Two proposed lower bounds for one electron and charges 3/2 and 3/4 at R = 1.2

In atomic units and in the continuum, h = −∇²/2 − 3/(2r₁) − 3/(4r₂), with the centres fixed 1.2 apart. E is its lowest level.
Test these claims.
(a) Each centre binds the electron by at most its own 1s energy, so E ≥ −9/8 − 9/32.
(b) Give the centres 3/5 and 2/5 of the kinetic energy: E ≥ −(9/8)/(3/5) − (9/32)/(2/5).

Final and intermediate bounds are rounded outwards (lower ones down, upper ones up), with their coefficients and those of P rounded in the safe direction. Gaps come from the printed bounds.

1. A bound that holds. Put ξ = (r₁ + r₂)/1.2, η = (r₂ − r₁)/1.2, x = (1 − η)/2 and ψ = (ξ + c)^σ·e^(βη − pξ)P(x), with σ = 2.7/(2p) − 1. Then hψ/ψ + 2p²/1.2² = (GP/P − f)/(2r₁r₂), where y = 1/(ξ + c),
f = σ[2pc + σ + 1 − 2(p(c² − 1) + cσ)y + (σ − 1)(c² − 1)y²] and GP = x(1 − x)(4(p² − β²)P + 4βP′ − P″) + (1 − 2x)((2β − 0.9)P − P′).
By Barta's inequality, P > 0 and GP ≥ P·max f prove that h is at least −2p²/R², with R the distance between the centres. P comes from the power series, and a polynomial is nonnegative on [0, 1] if its coefficients' running sums are.
At p = 1.13, σ = 2.7/2.26 − 1 ≈ 0.19469, and c = 0.9 gives f ≤ 0.629 + 0.016y + 0.030y² ≤ 0.646 for 0 < y ≤ 1/1.9.
With β = 0.4, P = 1 − 0.746x + 0.634x² − 0.155x³ + 0.111x⁴ has GP − 0.646P = 0.002516x − 0.0011936x² − 0.001082x³ + 0.0356576x⁴ + 0.5001816x⁵ − 0.4959036x⁶, with running sums 0, 0.002516, 0.0013224, 0.0002404, 0.035898, 0.5360796, 0.040176.
So E ≥ −2·1.13²/1.2² ≥ −1.7735.

2. A trial state. Take e^(−1.06ξ)Y with Y = 1 + 0.6η + 0.3η². The volume element is (ξ² − η²)dξ dη. So for charges Z₁ and Z₂ and a decay rate w in ξ, ⟨h⟩ = 2⟨w²(ξ² − 1) + (1 − η²)Y′²/Y² − R(Z₁ + Z₂)ξ − R(Z₁ − Z₂)η⟩/(R²⟨ξ² − η²⟩), with separate averages over ξ and η. The weight e^(−2.12ξ) on ξ > 1 gives ⟨ξ⟩ = 78/53 and ⟨ξ²⟩ = 6709/2809. Also
Y² = 1 + 1.2η + 0.96η² + 0.36η³ + 0.09η⁴ and (1 − η²)Y′² = 0.36 + 0.72η − 0.72η³ − 0.36η⁴.
The weight Y² has mean 1.338 on |η| < 1, and gives ⟨η⟩ = 236/669, ⟨η²⟩ = 5651/14049 and ⟨(1 − η²)Y′²/Y²⟩ = 48/223. So
⟨h⟩ ≈ 2(1.06²·1.38839 + 0.215247 − 2.7·1.47170 − 0.9·0.352765)/(1.2²(2.38839 − 0.402235)), and ⟨h⟩ ≤ −1.7592.

3. The claims.
(a) comes to −1.4063 (rounded down), and is false: the trial state lies at least 0.3529 below it. Each 1s energy uses the whole kinetic energy, and h has it only once.
(b) comes to −2.5782 (rounded down), and is sound. The best share for the first is 2/3, which gives −81/32.

Result: −1.7735 ≤ E ≤ −1.7592. Relative to the trial state's total binding, 1.7592, the gaps are 0.81% (local energy) and 46.6% (claim (b)).